Which solvable potential comes closest to a power plus a logarithm in two dimensions?

In the continuum in two dimensions, H = −∇² + V(r) (ħ = 1, mass ½), with V(r) = r + ln r. With n radial nodes, bound the levels (n = 0, m = 0), (n = 1, m = 0), (n = 0, |m| = 2) and (n = 1, |m| = 1) by pointwise comparison with solvable potentials. Errors, in brackets, are relative to the kinetic energy.

Bounds are rounded outwards (lower ones down, upper ones up). Errors and the gap come from the printed numbers.

Let U be V plus the centrifugal term. If U − W ≥ c everywhere, min–max puts each level above c plus W's level, and U − W ≤ c puts it below. Each c is proved in interval arithmetic, for rounded parameters. Only some of the forms tried are listed. On each side the last is the best, leaving aside any that barely improves on a simpler one. Errors are measured from the middle of the node count's interval.

For n = 0, m = 0, U = r + ln r − 0.25/r², and a validated node count gives 1.5660 < E < 1.5661, with a kinetic energy near 0.953.
- The Coulomb form, W = s(s − 1)/r² − b/r, has the level −b²/(2n + 2s)². With s = 0.5 and b = 0.881: W = −0.25/r² − 0.881/r and U − W ≥ 1.5533, tightest at r ≈ 0.56. Adding −(0.881/1)² ≈ −0.7762 gives E ≥ 0.777 (83%).
- From below, the search found no gain from moving s away from 0.5 in the Coulomb form.
- The oscillator form, W = s(s − 1)/r² + b²r², has the level b(4n + 2s + 1). With s = 0.5 and b = 0.991: W = −0.25/r² + 0.982081r² and U − W ≤ 0.0182, tightest at r ≈ 1.0. Adding 0.991·2 ≈ 1.9820 gives E ≤ 2.001 (46%).
- From above, the search found no gain from moving s away from 0.5 in the oscillator form.
The gap is 128%. This is how far the two best curves lie from U:
r | 0.13 | 0.38 | 0.82 | 1.4 | 2.2
probability inside r | 2% | 15% | 50% | 83% | 98%
Coulomb, below | 3.31 | 0.18 | 0.14 | 0.81 | 1.84
oscillator, above | 1.95 | 0.75 | 0.06 | 0.21 | 1.78

For n = 1, m = 0, U = r + ln r − 0.25/r², and a validated node count gives 4.304 < E < 4.305, with a kinetic energy near 1.58.
- Coulomb, with s = 0.5 and b = 3.24: W = −0.25/r² − 3.24/r and U − W ≥ 4.049, tightest at r ≈ 1.4. Adding −(3.24/3)² ≈ −1.166 gives E ≥ 2.88 (90%).
- Oscillator, with s = 0.5 and b = 0.552: W = −0.25/r² + 0.304704r² and U − W ≤ 1.522, tightest at r ≈ 2.3. Adding 0.552·6 ≈ 3.312 gives E ≤ 4.84 (34%).

For n = 0, |m| = 2, U = r + ln r + 3.75/r², and a validated node count gives 4.6355 < E < 4.6356, with a kinetic energy near 1.63.
- Coulomb, with s = 2.5 and b = 6.13: W = 3.75/r² − 6.13/r and U − W ≥ 5.757, tightest at r ≈ 2.0. Adding −(6.13/5)² ≈ −1.503 gives E ≥ 4.25 (24%).
- The Pöschl–Teller form, W = α²s(s − 1)/sinh²(αr) − α²b(b + 1) sech²(αr), has the level −α²(b − s − 2n)² if b > s + 2n. With α = 0.27, s = 2.26 and b = 8.79: W = 0.20759004/sinh²(0.27r) − 6.27334389 sech²(0.27r) and U − W ≥ 7.7199, tightest at r ≈ 1.4 and 2.9. Adding −(0.27·6.53)² ≈ −3.1085 gives E ≥ 4.611 (1.5%).
- Oscillator, with s = 2.5 and b = 0.556: W = 3.75/r² + 0.309136r² and U − W ≤ 1.498, tightest at r ≈ 2.3. Adding 0.556·6 ≈ 3.336 gives E ≤ 4.84 (13%).
- The trigonometric Rosen–Morse form, W = s(s − 1)α²/sin²(αr) − bα cot(αr), has the level −b²/(2n + 2s)² + α²(n + s)² inside a wall at π/α. With α = 0.45, s = 3.12 and b = 6.43: W = 1.339416/sin²(0.45r) − 2.8935 cot(0.45r) and U − W ≤ 3.7599, tightest at r ≈ 1.4 and 2.8. Adding 1.404² − (6.43/6.24)² ≈ 0.9094 gives E ≤ 4.670 (2.1%).

For n = 1, |m| = 1, U = r + ln r + 0.75/r², and a validated node count gives 5.3982 < E < 5.3983, with a kinetic energy near 1.85.
- Coulomb, with s = 1.5 and b = 6.15: W = 0.75/r² − 6.15/r and U − W ≥ 5.767, tightest at r ≈ 2.0. Adding −(6.15/5)² ≈ −1.513 gives E ≥ 4.25 (62%).
- Pöschl–Teller, with α = 0.3, s = 1.33 and b = 8.13: W = 0.039501/sinh²(0.3r) − 6.680421 sech²(0.3r) and U − W ≥ 7.3817, tightest at r ≈ 0.75 and 3.3. Adding −(0.3·4.8)² ≈ −2.0736 gives E ≥ 5.308 (4.9%).
- Oscillator, with s = 1.5 and b = 0.487: W = 0.75/r² + 0.237169r² and U − W ≤ 1.971, tightest at r ≈ 2.8. Adding 0.487·8 ≈ 3.896 gives E ≤ 5.87 (26%).
- Trigonometric Rosen–Morse, with α = 0.48, s = 2.11 and b = 5.13: W = 0.53961984/sin²(0.48r) − 2.4624 cot(0.48r) and U − W ≤ 3.999, tightest at r ≈ 0.81 and 3.5. Adding 1.4928² − (5.13/6.22)² ≈ 1.548 gives E ≤ 5.55 (8.2%).

By these comparisons, the step from (n = 1, m = 0) up to (n = 0, |m| = 2) is between −0.3 and 1.8, which leaves their order open.